He⁺ in a spherical cavity with a metal wall: local-energy bounds

In atomic units, H = −½∇² − 2/r + 8 − 0.125/(0.0625 − r²) acts in the 3D continuum region r < 0.25, with ψ = 0 at r = 0.25. The last two terms are the potentials of the charge that the nucleus and the electron induce on the grounded wall. Bound E, the lowest level with ℓ = 0, from both sides. Levels are counted within that sector.

Bounds are rounded outwards (lower ones down, upper ones up). Gaps come from the printed numbers.

Put r = 0.25x and write the radial function as f(x). On 0 < x < 1,
  Hf = [−(8x − 8x³)f″ − (16 − 16x²)f′ − (8 − 6x − 8x² + 8x³)f]/(x − x³).
The boundary condition is f(1) = 0. If f > 0 inside, E lies between the extremes of the local energy e = Hf/f (Barta). For e to stay finite, f needs f′(0) = −½f(0) (the cusp) and f″(1) = −(15/8)f′(1).

For f = a₀ + a₁x + a₂x² + a₃x³ that means a₀ + 2a₁ = 0, a₀ + a₁ + a₂ + a₃ = 0 and 15a₁ + 46a₂ + 93a₃ = 0, so f = 94 − 47x − 108x² + 61x³ = (1 − x)(94 + 47x − 61x²). Then e = (6124 + 6974x + 376x² − 488x³)/(94 + 141x − 14x² − 61x³), which is least near x = 0.31 and greatest at x = 1, so 61.7 ≤ E ≤ 81.1625.

Degree 4 allows:
  f = (1 − x)(20 + 10x − 17x² + 3x³) = 20 − 10x − 27x² + 20x³ − 3x⁴,
  f′ = −10 − 54x + 60x² − 12x³,
  f″ = −54 + 120x − 36x²,
  (x − x³)·Hf = 1496x − 1764x² − 1378x³ + 1928x⁴ − 122x⁵ − 184x⁶ + 24x⁷,
  e = (1496 + 1228x − 418x² − 136x³ + 24x⁴)/(20 + 30x − 7x² − 14x³ + 3x⁴).
Expand both polynomials in x^j(1 − x)^(4 − j):
j | numerator | denominator | ratio
0 | 1496 | 20 | 74.8
1 | 7212 | 110 | 65.6
2 | 12242 | 203 | 60.3
3 | 8696 | 142 | 61.2
4 | 2194 | 32 | 68.6
The denominators are positive, so f has no other zero and e is a weighted mean of the ratios. Rows 2 and 0 prove 60.3 ≤ E ≤ 74.8.

Degree 7 does better:
  f = (1 − x)(216 + 108x − 135x² − 50x³ + 34x⁴ + 7x⁵ − 4x⁶) = 216 − 108x − 243x² + 85x³ + 84x⁴ − 27x⁵ − 11x⁶ + 4x⁷,
  f′ = −108 − 486x + 255x² + 336x³ − 135x⁴ − 66x⁵ + 28x⁶,
  f″ = −486 + 510x + 1008x² − 540x³ − 330x⁴ + 168x⁵,
  (x − x³)·Hf = 13824x − 6864x² − 29834x³ + 13398x⁴ + 20480x⁵ − 8354x⁶ − 4682x⁷ + 1944x⁸ + 120x⁹ − 32x¹⁰,
  e = (13824 + 20784x − 2090x² − 11566x³ − 562x⁴ + 2088x⁵ + 56x⁶ − 32x⁷)/(216 + 324x − 27x² − 185x³ − 16x⁴ + 41x⁵ + 3x⁶ − 4x⁷).
Expand both polynomials in x^j(1 − x)^(7 − j):
j | numerator | denominator | ratio
0 | 13824 | 216 | 64.000
1 | 117552 | 1836 | 64.026
2 | 412918 | 6453 | 63.989
3 | 773584 | 12100 | 63.933
4 | 831794 | 13014 | 63.915
5 | 512170 | 8009 | 63.949
6 | 167304 | 2618 | 63.905
7 | 22502 | 352 | 63.926
Rows 6 and 1, rounded outwards, prove 63.905 ≤ E ≤ 64.027. Subdivision sharpens that to 63.920 ≤ E ≤ 64.008, with e least near x = 0.92.

The next level in the sector is Δ ≈ 231 higher. Polynomials fitted to flatten e about a numerical solution's energy, checked exactly, give:
degree | lower | upper | gap/Δ | seconds
5 | 63.65 | 64.26 | 0.0026 | 0.007
7 | 63.9460 | 63.9528 | 2.9e-5 | 0.02
9 | 63.949316 | 63.949359 | 1.9e-7 | 0.02

At E ≈ 63.95 the eigenfunction's series begins 1 − 0.5x − 1.12x² + 0.395x³ + 0.375x⁴ − 0.104x⁵, and f/216 begins 1 − 0.5x − 1.13x² + 0.394x³ + 0.389x⁴ − 0.125x⁵. The printed f of degree 7 has ⟨r⟩ ≈ 0.1216, against 0.1217 for the eigenfunction (both uncertified). Its bounds are 3.8e-4 Δ apart, while its mean energy is only 8.3e-9 Δ above E (from unrounded values).

Local-energy bounds on the lowest level at four values of ℓ:
ℓ | lower | upper
0 | 63.94 | 63.95
1 | 150.99 | 151.00
2 | 256.50 | 256.51
3 | 381.91 | 381.92
So E lies below every level of ℓ = 1, 2 and 3.